Order of two Bloch levels at k = (0, 0, 1) in a body-centred orthorhombic lattice with space group Ima2

A particle in the infinite continuum has H = −∇² + V, with

V = −0.6 C₁ − 0.4 C₂ + 0.6 C₃
C₁ = cos y cos z
C₂ = cos y sin z
C₃ = sin x sin y cos 2z

The coordinates are the phases bᵢ·r of the conventional cell's reciprocal basis, so ∇² = ∂x² + 1.5∂y² + 0.5∂z², with energies in units of ħ²b₁²/2m. Reciprocal vectors G = (h, j, l) have integer entries with h + j + l even, and |G|² = h² + 1.5j² + 0.5l².

At Bloch vector k = (0, 0, 1), sector A is even under (x, y, z) → (−x, −y, z), and odd under (−x + π, y, z). Sector B is even under (−x + π, y, z), and odd under (x + π, −y, z). Bound their lowest levels, E_A and E_B, and Δ = E_B − E_A.

Bounds are rounded outwards (lower ones down, upper ones up). Percentages, and bounds on Δ for this V, come from the printed numbers.

Term by term V ≥ −(0.6×1 + 0.4×1 + 0.6×1) = −1.6, and subdividing the cell proves V ≥ v = −0.869.

Sector A has symmetrized waves of kinetic energy 1, 3, 3, …, of which eleven are needed.

function | kinetic energy t | mean square
f₁ = cos x | 1 | 1/2
f₂ = cos x cos y cos z | 3 | 1/8
f₃ = cos x cos y sin z | 3 | 1/8
f₄ = cos x cos 2z | 3 | 1/4
f₅ = cos x sin 2z | 3 | 1/4
f₆ = cos x cos 2y | 7 | 1/4
f₇ = sin 2x sin y cos 2z | 7.5 | 1/8
f₈ = cos x cos 2y cos 2z | 9 | 1/8
f₉ = cos x cos 2y sin 2z | 9 | 1/8
f₁₀ = sin 2x sin 2y cos z | 10.5 | 1/8
f₁₁ = sin 2x sin 2y cos 3z | 14.5 | 1/8

C₁f₁ = f₂
C₂f₁ = f₃
C₃f₁ = (1/2) f₇
Vf₁ = −0.6 f₂ − 0.4 f₃ + 0.3 f₇
C₁f₂ = (1/4) f₁ + (1/4) f₄ + (1/4) f₆ + (1/4) f₈
C₂f₂ = (1/4) f₅ + (1/4) f₉
C₃f₂ = (1/8) f₁₀ + (1/8) f₁₁
Vf₂ = −0.15 f₁ − 0.15 f₄ − 0.1 f₅ − 0.15 f₆ − 0.15 f₈ − 0.1 f₉ + 0.075 f₁₀ + 0.075 f₁₁

So f₁ has energy θ = 1, and squared couplings (after normalization) w₂ = 0.6²/4 = 0.09, w₃ = 0.4²/4 = 0.04 and w₇ = 0.3²/4 = 0.0225. Orthogonal to f₁ and f₂, H ≥ t + v ≥ 3 − 0.869 = 2.131. So E = 0.918 is a lower bound if the Schur complement of H − E on f₁ and f₂ is nonnegative. Each other function lowers that by at most the product of its couplings over t + v − E, which leaves 1/2 × [[a, b], [b, c]], with
a = 0.082 − 0.04/1.213 − 0.0225/5.713 ≥ 0.045
c = 0.5205 − 0.01625/1.213 − 0.01125/5.213 − 0.008125/7.213 − (9/6400)/8.713 − (9/6400)/12.713 ≥ 0.5035
b = −0.15
As a > 0 and ac ≥ b², E_A ≥ 0.918. From above, f₁ + u f₂ has energy (1 − 0.3 u + 0.75 u²)/(1 + 0.25 u²), and u = 0.29 gives E_A ≤ 0.956.

Sector B starts at t = 1, 1.5, 3, …, of which 14 are needed.

function | t | mean square
g₁ = sin x | 1 | 1/2
g₂ = sin x cos y sin z | 3 | 1/8
g₃ = sin x cos y cos z | 3 | 1/8
g₄ = sin x sin 2z | 3 | 1/4
g₅ = sin x cos 2z | 3 | 1/4
g₆ = sin y cos 2z | 3.5 | 1/4
g₇ = sin 2y cos z | 6.5 | 1/4
g₈ = sin x cos 2y | 7 | 1/4
g₉ = cos 2x sin y cos 2z | 7.5 | 1/8
g₁₀ = sin x cos 2y sin 2z | 9 | 1/8
g₁₁ = sin x cos 2y cos 2z | 9 | 1/8
g₁₂ = cos 2x sin 2y cos z | 10.5 | 1/8
g₁₃ = sin 2y cos 3z | 10.5 | 1/4
g₁₄ = cos 2x sin 2y cos 3z | 14.5 | 1/8

C₁g₁ = g₃
C₂g₁ = g₂
C₃g₁ = (1/2) g₆ − (1/2) g₉
Vg₁ = −0.4 g₂ − 0.6 g₃ + 0.3 g₆ − 0.3 g₉
C₁g₃ = (1/4) g₁ + (1/4) g₅ + (1/4) g₈ + (1/4) g₁₁
C₂g₃ = (1/4) g₄ + (1/4) g₁₀
C₃g₃ = (1/8) g₇ − (1/8) g₁₂ + (1/8) g₁₃ − (1/8) g₁₄
Vg₃ = −0.15 g₁ − 0.1 g₄ − 0.15 g₅ + 0.075 g₇ − 0.15 g₈ − 0.1 g₁₀ − 0.15 g₁₁ − 0.075 g₁₂ + 0.075 g₁₃ − 0.075 g₁₄

Here θ = 1, and w₂ = 0.4²/4 = 0.04, w₃ = 0.6²/4 = 0.09, w₆ = 0.3²/2 = 0.045 and w₉ = 0.3²/4 = 0.0225. Keeping g₁ and g₃, with E = 0.63 below 1.5 − 0.869:
a = 0.37 − 0.04/1.501 − 0.045/2.001 − 0.0225/6.001 ≥ 0.3171
c = 0.5925 − 0.01625/1.501 − 0.0028125/5.001 − 0.01125/5.501 − 0.008125/7.501 − (27/6400)/9.001 − (9/6400)/13.001 ≥ 0.5774
b = −0.15
As a > 0 and ac ≥ b², E_B ≥ 0.63. From above, g₁ + u g₃ has energy (1 − 0.3 u + 0.75 u²)/(1 + 0.25 u²), and u = 0.29 gives E_B ≤ 0.956.

So far −0.326 ≤ Δ ≤ 0.038, which leaves the order open. Now let P project on a sector's n functions of least kinetic energy, listed above or not. Ritz's upper bound ignores the rest. Schur's lower bound keeps the couplings to them, but lowers V to −0.869 among them. Aronszajn's lowers W = V + 0.869 ≥ 0 to WP(PWP)⁻¹PW, and also bounds the second level, which Temple's inequality needs.

sector | n | Ritz (upper) | Schur | Aronszajn | Temple | (upper − best lower)/splitting | time
A | 1 | 1.000 | 0.891 | 0.902 | 0.865 | 574% | 3 ms
A | 5 | 0.9361 | 0.9316 | 0.9317 | 0.9219 | 26% | 3 ms
A | 11 | 0.93242 | 0.93221 | 0.93222 | 0.93150 | 1.2% | 3 ms
A | 26 | 0.9322397 | 0.9322379 | 0.9322379 | 0.9322255 | 0.011% | 4 ms
A | 59 | 0.93223804 | 0.93223802 | 0.93223802 | 0.93223785 | 0.00012% | 8 ms
B | 1 | 1.00 | 0.63 | 0.63 | no bound | 2168% | 3 ms
B | 6 | 0.937 | 0.906 | 0.907 | 0.801 | 176% | 4 ms
B | 14 | 0.9188 | 0.9146 | 0.9147 | 0.8736 | 24% | 5 ms
B | 31 | 0.915203 | 0.915169 | 0.915169 | 0.914406 | 0.20% | 6 ms
B | 71 | 0.91517125 | 0.91517107 | 0.91517107 | 0.91516450 | 0.0011% | 11 ms

Hence −0.01706697 ≤ Δ ≤ −0.01706677, and B is lower. Among all the levels at this k (uncertified), E_A is band 4 and E_B is band 3.

First-order perturbation theory gives Δ = 0, missing the splitting. Second order gives 1 − 0.13/2 − 0.0225/6.5 ≈ 0.93154 for A, which is provably too low, by about 4.1% of |Δ|. For B it gives 1 − 0.13/2 − 0.045/2.5 − 0.0225/6.5 ≈ 0.91354, which is provably too low, by about 9.6% of |Δ|.

With λV in place of V, the two unrounded second-order sums predict Δ ≈ −0.018 λ².

λ | predicted | certified Δ
−1 | −0.0180 | [−0.0171, −0.0170]
0.25 | −0.00113 | [−0.00113, −0.00112]
0.5 | −0.00450 | [−0.00444, −0.00443]
1 | −0.0180 | [−0.0171, −0.0170]
2 | −0.0720 | [−0.0596, −0.0595]
4 | −0.288 | [−0.167, −0.166]